A relativistic kinetic energy with a linear-plus-quadratic potential in three dimensions

(a) A particle in three dimensions has H = √(p² + M²) + V with M = 2 and V = r²/2 + r/4 (ħ = c = 1). Enclose its lowest energy E₀.
(b) As in (a), with V = 2r² + r/4.
(c) As in (a), with V = 9r² + r/4.

Bounds are rounded outwards (lower ones down, upper ones up), and Kato's constant is rounded down. Gaps and percentages come from the rounded numbers as printed.

(a) As e^(−t|p|) preserves positivity, Barta's |p| ≥ (|p|φ)/φ holds for φ > 0. On the Poisson kernel b(b² + r²)^(−2), and on its integral over b, |p| acts as −∂/∂b. By Cauchy–Schwarz, √(p² + M²) ≥ k|p| + M√(1 − k²) for 0 ≤ k ≤ 1.

Kato's inequality has the constant 2/π > 5/8 here, so |p| ≥ (5/8)/r. With k = 5/13 and U = V + (5/13)((5/8)/r),
  r(U − 18/25) = r³/2 + r²/4 − 18r/25 + 25/104 = (1/2)r(r − 3/5)² + (17/20)(r − 9/17)² + 19/8840 ≥ 0
so E₀ ≥ 18/25 + 24/13 = 834/325 > 2.566.

φ = (4/9 + r²)^(−1) gives |p| ≥ (4/3)/(4/9 + r²). With k = 3/5 and U = V + (3/5)((4/3)/(4/9 + r²)),
  (9r² + 4)(U − 5/4) = 9r⁴/2 + 9r³/4 − 37r²/4 + r + 11/5 = r(r − 5/6)²(9r/2 + 39/4) + (31/8)(r − 3/4)² + r/24 + 13/640 ≥ 0
so E₀ ≥ 5/4 + 8/5 = 57/20 = 2.85.

φ = (25/16 + r²)^(−2) gives |p| ≥ (15/4 − 4r²/5)/(25/16 + r²). With k = 3/5 and U = V + (3/5)((15/4 − 4r²/5)/(25/16 + r²)),
  (16r² + 25)(U − 7/5) = 8r⁴ + 4r³ − 879r²/50 + 25r/4 + 1 = (r − 3/4)²(8r² + 16r + 47/28) + (169/700)(r − 25/52)² ≥ 0
so E₀ ≥ 7/5 + 8/5 = 3.

Upper bound. The state ψ = e^(−a²r²/2) has ⟨H⟩ ≤ √(3a²/2 + 4) + 3/(4a²) + 1/(2√π·a), by concavity of the root. That is least near a = 1.34, and a = 4/3 gives E₀ ≤ 2√15/3 + 27/64 + 3/(8√π) < 3.216.

So 3.000 ≤ E₀ ≤ 3.216, a gap of 18% of the height above M + min V (1.18). Numerically (uncertified) E₀ ≈ 3.1824. On the same scale the lower bounds 2.566, 2.850 and 3.000 miss it by 52%, 28% and 15%, and the upper by 2.8%.

(b) Kato's inequality has the constant 2/π > 5/8 here, so |p| ≥ (5/8)/r. With k = 3/5 and U = V + (3/5)((5/8)/r),
  r(U − 4/3) = 2r³ + r²/4 − 4r/3 + 3/8 = (r − 1/2)²(2r + 1/6) + (25/12)(r − 2/5)² ≥ 0
so E₀ ≥ 4/3 + 8/5 = 44/15 > 2.93.

φ = (1/4 + r²)^(−1) gives |p| ≥ 1/(1/4 + r²). With k = 3/5 and U = V + (3/5)(1/(1/4 + r²)),
  (4r² + 1)(U − 9/5) = 8r⁴ + r³ − 26r²/5 + r/4 + 3/5 = (r − 1/2)²(8r² + 9r + 8/5) + (1/5)(r − 1)² ≥ 0
so E₀ ≥ 9/5 + 8/5 = 17/5 = 3.4.

φ = (16/25 + r²)^(−2) gives |p| ≥ (12/5 − 5r²/4)/(16/25 + r²). With k = 4/5 and U = V + (4/5)((12/5 − 5r²/4)/(16/25 + r²)),
  (25r² + 16)(U − 12/5) = 50r⁴ + 25r³/4 − 53r² + 4r + 48/5 = (r − 2/3)²(50r² + 875r/12 + 108/5) + 2r²/5 + 53r/135 ≥ 0
so E₀ ≥ 12/5 + 6/5 = 18/5 = 3.6.

Upper bound. The state ψ = e^(−a²r²/2) has ⟨H⟩ ≤ √(3a²/2 + 4) + 3/a² + 1/(2√π·a), by concavity of the root. That is least near a = 1.91, and a = 2 gives E₀ ≤ √10 + 3/4 + 1/(4√π) < 4.06.

So 3.60 ≤ E₀ ≤ 4.06, a gap of 23% of the height above M + min V (1.97). Numerically (uncertified) E₀ ≈ 3.969. On the same scale the lower bounds 2.93, 3.40 and 3.60 miss it by 53%, 29% and 19%, and the upper by 4.6%.

(c) Kato's inequality has the constant 2/π > 5/8 here, so |p| ≥ (5/8)/r. With k = 4/5 and U = V + (4/5)((5/8)/r),
  r(U − 5/2) = 9r³ + r²/4 − 5r/2 + 1/2 = (r − 1/3)²(9r + 9/4) + 4(r − 1/4)² ≥ 0
so E₀ ≥ 5/2 + 6/5 = 37/10 = 3.7.

φ = (1/9 + r²)^(−1) gives |p| ≥ (2/3)/(1/9 + r²). With k = 4/5 and U = V + (4/5)((2/3)/(1/9 + r²)),
  (9r² + 1)(U − 17/5) = 81r⁴ + 9r³/4 − 108r²/5 + r/4 + 7/5 = (r − 1/3)²(81r² + 225r/4 + 99/25) + (147/50)(r − 4/7)² ≥ 0
so E₀ ≥ 17/5 + 6/5 = 23/5 = 4.6.

φ = (1/4 + r²)^(−2) gives |p| ≥ (3/2 − 2r²)/(1/4 + r²). With k = 4/5 and U = V + (4/5)((3/2 − 2r²)/(1/4 + r²)),
  (4r² + 1)(U − 23/6) = 36r⁴ + r³ − 191r²/15 + r/4 + 29/30 = r(r − 5/12)²(36r + 31) + (137/20)(r − 3/8)² + r/180 + 13/3840 ≥ 0
so E₀ ≥ 23/6 + 6/5 = 151/30 > 5.03.

Upper bound. The state ψ = e^(−a²r²/2) has ⟨H⟩ ≤ √(3a²/2 + 4) + 27/(2a²) + 1/(2√π·a), by concavity of the root. That is least near a = 2.96, and a = 3 gives E₀ ≤ √70/2 + 3/2 + 1/(6√π) < 5.78.

So 5.03 ≤ E₀ ≤ 5.78, a gap of 21% of the height above M + min V (3.59). Numerically (uncertified) E₀ ≈ 5.589. On the same scale the lower bounds 3.70, 4.60 and 5.03 miss it by 53%, 28% and 16%, and the upper by 5.3%.